Exactly solvable pieces for the mixed-spin (1/2, 3/2) Heisenberg model on a partly bond-decorated kisrhombille lattice, J = (1, 1, 1, 1)

Spins 1/2 (A, B and C sites) and 3/2 (D sites) sit on the infinite kisrhombille lattice with an extra site on each bond of one kind. Its 2D cell has twelve sites (A, B1, B2, C1 to C3, D1 to D6), and B1(1,0) is B1 shifted by (1,0) cells. Each cell's 24 bonds form four symmetry classes:
class 1, J₁ = 1: A–B1, A–B1(1,0), A–B1(0,1), A–B2, A–B2(1,0), A–B2(1,−1) (original bonds, making a connected net)
class 2, J₂ = 1: B1–D2, B1–D3(0,−1), B1–D6, B2–D1, B2–D4(−1,1), B2–D5 (making three-arm stars)
class 3, J₃ = 1: C1–D2, C1–D5, C2–D4, C2–D6, C3–D1, C3–D3 (making three-site paths)
class 4, J₄ = 1: A–C1, A–C1(1,0), A–C2, A–C2(0,1), A–C3, A–C3(1,−1) (original bonds, making a connected net)
H = Σ J Sᵢ·Sⱼ counts each bond once, with ħ = 1. Bound the ground-state energy per site, e.

Decimal bounds are rounded outwards (lower ones down, upper ones up). Gaps and percentages come from the printed numbers.

Let cₖ be the mean of ⟨S·S⟩ over class k. The classes have 1/2, 1/2, 1/2 and 1/2 bonds per site, so e = (1/2)c₁ + (1/2)c₂ + (1/2)c₃ + (1/2)c₄. An operator inequality on a small piece, averaged over its symmetry copies, constrains c₁, c₂, c₃ and c₄ in any state. Minimizing e under such constraints gives a lower bound. A piece's sites are numbered as listed, and a sum of spins shares its letter with its quantum number.

Single bonds allow −3/4 ≤ c₁, c₄ ≤ 1/4 for spins 1/2 and 1/2 and −5/4 ≤ c₂, c₃ ≤ 3/4 for spins 1/2 and 3/2, so e ≥ −2, with the optimum c = (−3/4, −5/4, −5/4, −3/4).

Stars.
(a) On the four-arm star {C1, A, A(−1,0), D2, D5}, K = S₂+S₃+S₄+S₅ and T = S₁+K give S₁·K = (1/2)T(T+1) − (1/2)K(K+1) − 3/8, with minimum −5/2 at (K, T) = (4, 7/2) (next −2 at (3, 5/2), then −3/2 at (2, 3/2)). Its bonds 1–4, 1–5 (class 3) and 1–2, 1–3 (class 4) give 2c₃ + 2c₄ ≥ −5/2, which the last optimum's −4 violates.
(b) On the six-arm star {B1, A, A(−1,0), A(0,−1), D2, D6, D3(0,−1)}, K = S₂+…+S₇ and T = S₁+K give S₁·K = (1/2)T(T+1) − (1/2)K(K+1) − 3/8, with minimum −7/2 at (K, T) = (6, 11/2) (next −3 at (5, 9/2), then −5/2 at (4, 7/2)). Its bonds 1–2, 1–3, 1–4 (class 1) and 1–5, 1–6, 1–7 (class 2) give 3c₁ + 3c₂ ≥ −7/2, which the last optimum's −6 violates.
By (a) and (b), e = (1/4)(2c₃ + 2c₄) + (1/6)(3c₁ + 3c₂) ≥ −5/8 − 7/12 = −29/24, now at c = (−1/4, −11/12, −11/12, −1/3).

Complete multipartite pieces.
(c) On the square {B2, C3, A, D1} (opposite corners first), K = S₁+S₂, L = S₃+S₄ and T = K+L give K·L = (1/2)T(T+1) − (1/2)L(L+1) − (1/2)K(K+1), with minimum −3 at (K, L, T) = (1, 2, 1) (next −2 at (1, 1, 0)). Its bonds 1–3 (class 1), 1–4 (class 2), 2–4 (class 3) and 2–3 (class 4) give c₁ + c₂ + c₃ + c₄ ≥ −3, which the last optimum's −29/12 satisfies.
They gain nothing, as c = (−1/4, −11/12, −11/12, −1/3) still satisfies all 5 inequalities kept for these pieces. The others aren't listed here.

Trial states give upper bounds.
Put B1, B2, C1, C2 and C3 down and A, D1, D2, D3, D4, D5 and D6 up in every cell. Then 6 of 6, 6 of 6, 6 of 6 and 6 of 6 bonds are antiparallel, so c = (−1/4, −3/4, −3/4, −1/4) and e ≤ −1.
On each antiparallel bond, with i up and j down, now apply exp(−2iθ SˣᵢSʸⱼ), and write s = sin θ, u = cos θ. These gates commute, and a partner of spin S shortens a site's mean spin by u^(2S). Summing 2S over a site's partners gives m = 12 (A, B1, B2), 8 (C1, C2, C3) and 2 (D1, D2, D3, D4, D5, D6). With g = uᵐ⁻¹, a gated bond's ⟨S·S⟩ is multiplied by gᵢgⱼ + s(gᵢ + gⱼ):
  c₁ = −(1/4)u²² − (1/2)su¹¹
  c₂ = −(3/4)u¹² − (3/4)su − (3/4)su¹¹
  c₃ = −(3/4)u⁸ − (3/4)su − (3/4)su⁷
  c₄ = −(1/4)u¹⁸ − (1/4)su⁷ − (1/4)su¹¹
At s = 0.15, c ≈ (−0.2608, −0.8648, −0.8999, −0.2714) and e ≤ −1.1484.

Each row keeps the pieces above it, except in the last column. Gaps run from the exact fractions above to the −1.1484 of the gated state, relative to its magnitude.
pieces added | inequalities kept for these pieces (the strongest for each left side) | e ≥ | gap | e ≥ from these and single bonds
single bonds | 8 | −2.0000 | 74% | −2.0000
stars | 18 | −1.2084 | 5.2% | −1.2084
complete multipartite pieces | 5 | −1.2084 | 5.2% | −1.5000
The last column also rests on:
  for complete multipartite pieces, e = (1/2)(c₁ + c₂ + c₃ + c₄) ≥ −3/2
Of the inequalities kept in all rows together, 20 aren't printed above, as no bound in the table needs them.

So −1.2084 ≤ e ≤ −1.1484. The gated state leaves slack 0.1574 in (a) and 0.1232 in (b). Multiplied by 1/4 and 1/6, that is 66% and 34% of the gap of 0.0600. With e ≤ −1.1484, the inequalities above force c₁ ≤ 0.204; c₂ ≤ −0.296; c₃ ≤ −0.380; c₄ ≤ 0.120.

Varying J₂ alone also uses:
  c₁ + 3c₂ ≥ −3, from equal weights on the four-arm star {B1, A, D2, D6, D3(0,−1)}
  6c₁ ≥ −2, from equal weights on the six-arm star {A, B1, B2, B1(1,0), B1(0,1), B2(1,0), B2(1,−1)}
The bound is then a broken line:
J₂ | optimal c | e ≥
0 to 1 | (−1/3, −5/6, −1, −1/4) | −19/24 − (5/12)J₂
1 to 2 | (−1/4, −11/12, −11/12, −1/3) | −3/4 − (11/24)J₂